Spectral gap of a quantum graph with ten vertices and 18 wires

The wires are AB, AC, AG, BD, CG, CH, DE, EI, EJ, HJ of length 1; BH, CD, DF, FG, FI, GH, GI, GJ of length 2. The Hamiltonian is −d²/dx², with ψ continuous and outgoing slopes that add up to zero at each vertex, so λ₁ = 0. Bound the gap λ₂. How far does it rise when two vertices are merged?

Bounds are rounded outwards (lower ones down, upper ones up). Percentages and ratios come from the printed bounds.

No single cut disconnects the graph, so rearrangement compares it with a ring of the same length 26: λ₂ ≥ π²/169 ≥ 0.0584.

From above, take ψ linear on each wire, with A = −5, B = −5, C = −5, D = 1, E = 3, F = 12, G = −2, H = −7, I = 9, J = −3.

wire | ℓ | ∫ψ′² | ∫ψ | ∫ψ²
AB | 1 | 0 | −5 | 25
AC | 1 | 0 | −5 | 25
AG | 1 | 9 | −7/2 | 13
BD | 1 | 36 | −2 | 7
BH | 2 | 2 | −12 | 218/3
CD | 2 | 18 | −4 | 14
CG | 1 | 9 | −7/2 | 13
CH | 1 | 4 | −6 | 109/3
DE | 1 | 4 | 2 | 13/3
DF | 2 | 121/2 | 13 | 314/3
EI | 1 | 36 | 6 | 39
EJ | 1 | 36 | 0 | 3
FG | 2 | 98 | 10 | 248/3
FI | 2 | 9/2 | 21 | 222
GH | 2 | 25/2 | −9 | 134/3
GI | 2 | 121/2 | 7 | 134/3
GJ | 2 | 1/2 | −5 | 38/3
HJ | 1 | 16 | −5 | 79/3
all | 26 | 813/2 | −1 | 790

With its mean removed, λ₂ ≤ (813/2)/(790 − (−1)²/26) = 10569/20539 ≤ 0.5146.

On all such functions, ∫ψ′² − 0.51∫ψ² has the diagonal (2.49, 1.82, 2.65, 1.98, 2.49, 0.48, 2.3, 1.98, 1.15, 1.82) and the off-diagonals −1.085 for ℓ = 1 and −0.67 for ℓ = 2. Of its pivots 2.49, 1.35, 2.01, 0.557, 0.377, −4.84, 5.02, 2.29, 0.166, 0.254, one is negative, so these functions' gap exceeds 0.51. The rest of a general ψ vanishes at the vertices, adds its energy without a cross term, and costs at least π²/4. By Cauchy–Schwarz, 1/λ₂ ≤ 1/0.51 + 4/π², so λ₂ ≥ 0.4226. Dividing the wires into equal elements, the same two arguments give:

length | nodes | lower | upper | width/upper | time
1 | 18 | 0.449 | 0.471 | 4.7% | 9 ms
1/2 | 44 | 0.4525 | 0.4578 | 1.2% | 4 ms
1/4 | 96 | 0.4532 | 0.4546 | 0.31% | 10 ms
1/8 | 200 | 0.45342 | 0.45376 | 0.075% | 40 ms

On a wire of length ℓ, a solution of energy k² is fixed by its end values, which allows an exact count. The number of levels below k² is Σ⌊kℓ/π⌋ plus the number of negative Gaussian pivots of the vertex matrix with diagonal Σ cot kℓ and off-diagonals −1/sin kℓ.

Here every kℓ is below π, so only the pivots count.

k | pivots, A to J | count
0.67341 | 3.76, 2.05, 3.08, 0.918, 0.958, −3.82, 7.50, 3.32, 0.274, 0.00065 | 1
0.67342 | 3.76, 2.05, 3.08, 0.917, 0.958, −3.82, 7.50, 3.31, 0.274, −0.0014 | 2

The count alone gives 0.453481 ≤ λ₂ ≤ 0.453495, and its lower bound is 7.8 times the first one.

Merging is one constraint, so the new gap lies between λ₂ and λ₃. The same count gives λ₃ ≤ 0.7286, and is repeated for eight of the 45 pairs, starting where the trial ψ differs most.

merged | trial ψ at its vertices | new λ₂ ≥ | new λ₂ ≤ | change of midpoint
F with H | 12, −7 | 0.68502 | 0.68503 | +51%
A with I | −5, 9 | 0.57673 | 0.57674 | +27%
G with I | −2, 9 | 0.55396 | 0.55397 | +22%
D with H | 1, −7 | 0.50086 | 0.50087 | +10%
E with J | 3, −3 | 0.49731 | 0.49732 | +9.7%
B with G | −5, −2 | 0.46091 | 0.46092 | +1.6%
B with H | −5, −7 | 0.45640 | 0.45641 | +0.64%
A with B | −5, −5 | 0.45351 | 0.45352 | +0.006%

Among these, the largest rise is 51%, for F with H.